Excited levels of a Cornell potential with a Gaussian contact term for charmonium, bounded by tangent power laws

In the continuum in three dimensions, H = −0.625∇² + V(r), in GeV and GeV⁻¹, for two quarks of mass 1.6, with V(r) = −0.5/r + 0.18r − 0.6e^(−r²). A level (n,ℓ) has n radial nodes and angular momentum ℓ. Bound (0,5), (1,4), (3,1), (2,3), (4,0), (1,5), (3,4), (6,0) and (2,8), with errors relative to each level's kinetic energy.

Bounds are rounded outwards (lower ones down, upper ones up). Errors and gaps come from the printed numbers.

Here V′ = 0.5/r² + 0.18 + 1.2r e^(−r²) is positive, and V″ = (1.2 − 2.4r²)e^(−r²) − 1/r³. If V is a convex function of h(r), each tangent c + a h lies below V and bounds every level from below, by min–max. Concavity gives upper bounds. Any contact radius t is valid. The tables round the best t, and give the tangent's a and c, the level in the potential a h, and the bound that results. Errors are measured from the middle of the node count's intervals, in the last table.

For h = −1/r, rV″ + 2V′ = 0.36 − 1.2r(2r² − 3)e^(−r²) is positive, so V is convex in h. Then a = 0.5 + 0.18t² + 1.2t³e^(−t²) and c = 0.36t + 0.6(2t² − 1)e^(−t²). The Coulomb levels give E ≥ c − 0.4a²/N², with N = n + ℓ + 1. This is best where t³V′ = 0.5t + 0.18t³ + 1.2t⁴e^(−t²) equals 1.25N².
level | N | t | a | c | level of a h | lower | error
(0,5) | 6 | 6.2 | 7.419 | 2.2320 | −0.6116 | 1.620 | 11%
(1,4) | 6 | 6.2 | 7.419 | 2.2320 | −0.6116 | 1.620 | 31%
(3,1) | 5 | 5.4 | 5.749 | 1.9440 | −0.5288 | 1.415 | 67%
(2,3) | 6 | 6.2 | 7.419 | 2.2320 | −0.6116 | 1.620 | 48%
(4,0) | 5 | 5.4 | 5.749 | 1.9440 | −0.5288 | 1.415 | 79%
(1,5) | 7 | 6.8 | 8.823 | 2.4480 | −0.6355 | 1.812 | 27%
(3,4) | 8 | 7.5 | 10.625 | 2.7000 | −0.7056 | 1.994 | 51%
(6,0) | 7 | 6.8 | 8.823 | 2.4480 | −0.6355 | 1.812 | 85%
(2,8) | 11 | 9.3 | 16.068 | 3.3480 | −0.8535 | 2.494 | 29%

For h = r², rV″ − V′ = −1.5/r² − 0.18 − 2.4r³e^(−r²) is negative, so V is concave in h. Then a = 0.25/t³ + 0.09/t + 0.6e^(−t²) and c = 0.03(3t² − 25)/t − 0.6(1 + t²)e^(−t²). The oscillator gives E ≤ c + M√(0.625a), with M = 4n + 2ℓ + 3. This is best where t³V′ = 0.5t + 0.18t³ + 1.2t⁴e^(−t²) equals 0.3125M².
level | M | t | a | c | level of a h | upper | error
(0,5) | 13 | 6.5 | 0.0147565 | 0.4696 | 1.2485 | 1.719 | 4.9%
(1,4) | 15 | 7.2 | 0.013170 | 0.5438 | 1.3609 | 1.905 | 12%
(3,1) | 17 | 7.8 | 0.0120653 | 0.60585 | 1.47624 | 2.083 | 25%
(2,3) | 17 | 7.8 | 0.0120653 | 0.60585 | 1.47624 | 2.083 | 17%
(4,0) | 19 | 8.4 | 0.011136 | 0.6667 | 1.5851 | 2.252 | 30%
(1,5) | 17 | 7.8 | 0.0120653 | 0.60585 | 1.47624 | 2.083 | 10%
(3,4) | 23 | 9.6 | 0.0096576 | 0.7859 | 1.7869 | 2.573 | 17%
(6,0) | 27 | 10.7 | 0.0086153 | 0.8929 | 1.9812 | 2.875 | 27%
(2,8) | 27 | 10.7 | 0.0086153 | 0.8929 | 1.9812 | 2.875 | 10%

For h = r, V″ = (1.2 − 2.4r²)e^(−r²) − 1/r³ is negative, so V is concave in h. Then a = 0.5/t² + 0.18 + 1.2t e^(−t²) and c = −1/t − 0.6(1 + 2t²)e^(−t²). By scaling, E ≤ c + 0.625ε(1.6a)^(2/3), where ε is a node-count bound for −∇² + r.
level | ε | t | a | c | level of a h | upper | error
(0,5) | 6.4931 | 6.4 | 0.192207 | −0.15625 | 1.84895 | 1.6927 | 0.62%
(1,4) | 6.9993 | 6.9 | 0.19050 | −0.1449 | 1.9813 | 1.837 | 1.8%
(3,1) | 7.4057 | 7.4 | 0.18913 | −0.1351 | 2.0863 | 1.952 | 7.3%
(2,3) | 7.5047 | 7.5 | 0.188889 | −0.13333 | 2.11234 | 1.980 | 2.9%
(4,0) | 7.9442 | 7.9 | 0.18801 | −0.1266 | 2.2291 | 2.103 | 11%
(1,5) | 7.637 | 7.6 | 0.188657 | −0.13158 | 2.14782 | 2.0163 | 1.2%
(3,4) | 9.1684 | 9.2 | 0.18591 | −0.1087 | 2.5534 | 2.445 | 1.9%
(6,0) | 10.041 | 10 | 0.18500 | −0.1000 | 2.7873 | 2.688 | 7.4%
(2,8) | 10.383 | 10.4 | 0.1846228 | −0.09615 | 2.87832 | 2.7822 | 0.73%

A validated node count gives the true levels. They are shown with the gap between the best bounds above, the uncertified kinetic energy and mean radius, and the local power 1 + rV″/V′ there:
level | E between | envelope gap | ⟨T⟩ | ⟨r⟩ | power
(0,5) | 1.68884 and 1.68885 | 12% | 0.618 | 6.41 | 0.87
(1,4) | 1.8250 and 1.8251 | 33% | 0.664 | 6.91 | 0.89
(3,1) | 1.8996 and 1.8997 | 74% | 0.722 | 7.23 | 0.90
(2,3) | 1.9596 and 1.9597 | 50% | 0.713 | 7.41 | 0.90
(4,0) | 2.0216 and 2.0217 | 89% | 0.770 | 7.75 | 0.91
(1,5) | 2.00752 and 2.00753 | 28% | 0.719 | 7.57 | 0.91
(3,4) | 2.4284 and 2.4285 | 53% | 0.857 | 9.12 | 0.94
(6,0) | 2.6180 and 2.6181 | 92% | 0.951 | 9.92 | 0.95
(2,8) | 2.77519 and 2.77520 | 30% | 0.962 | 10.4 | 0.95

Of the eight steps between these levels in order of energy, the envelopes prove none. Convexity in −1/r itself (Baumgartner–Grosse–Martin) puts (1,4) above (0,5), (2,3) above (1,4) and (4,0) above (3,1), in fact by 0.14, 0.13 and 0.12. Concavity in r² puts (3,1) below (2,3) and (2,3) below (1,5), in fact by 0.060 and 0.048.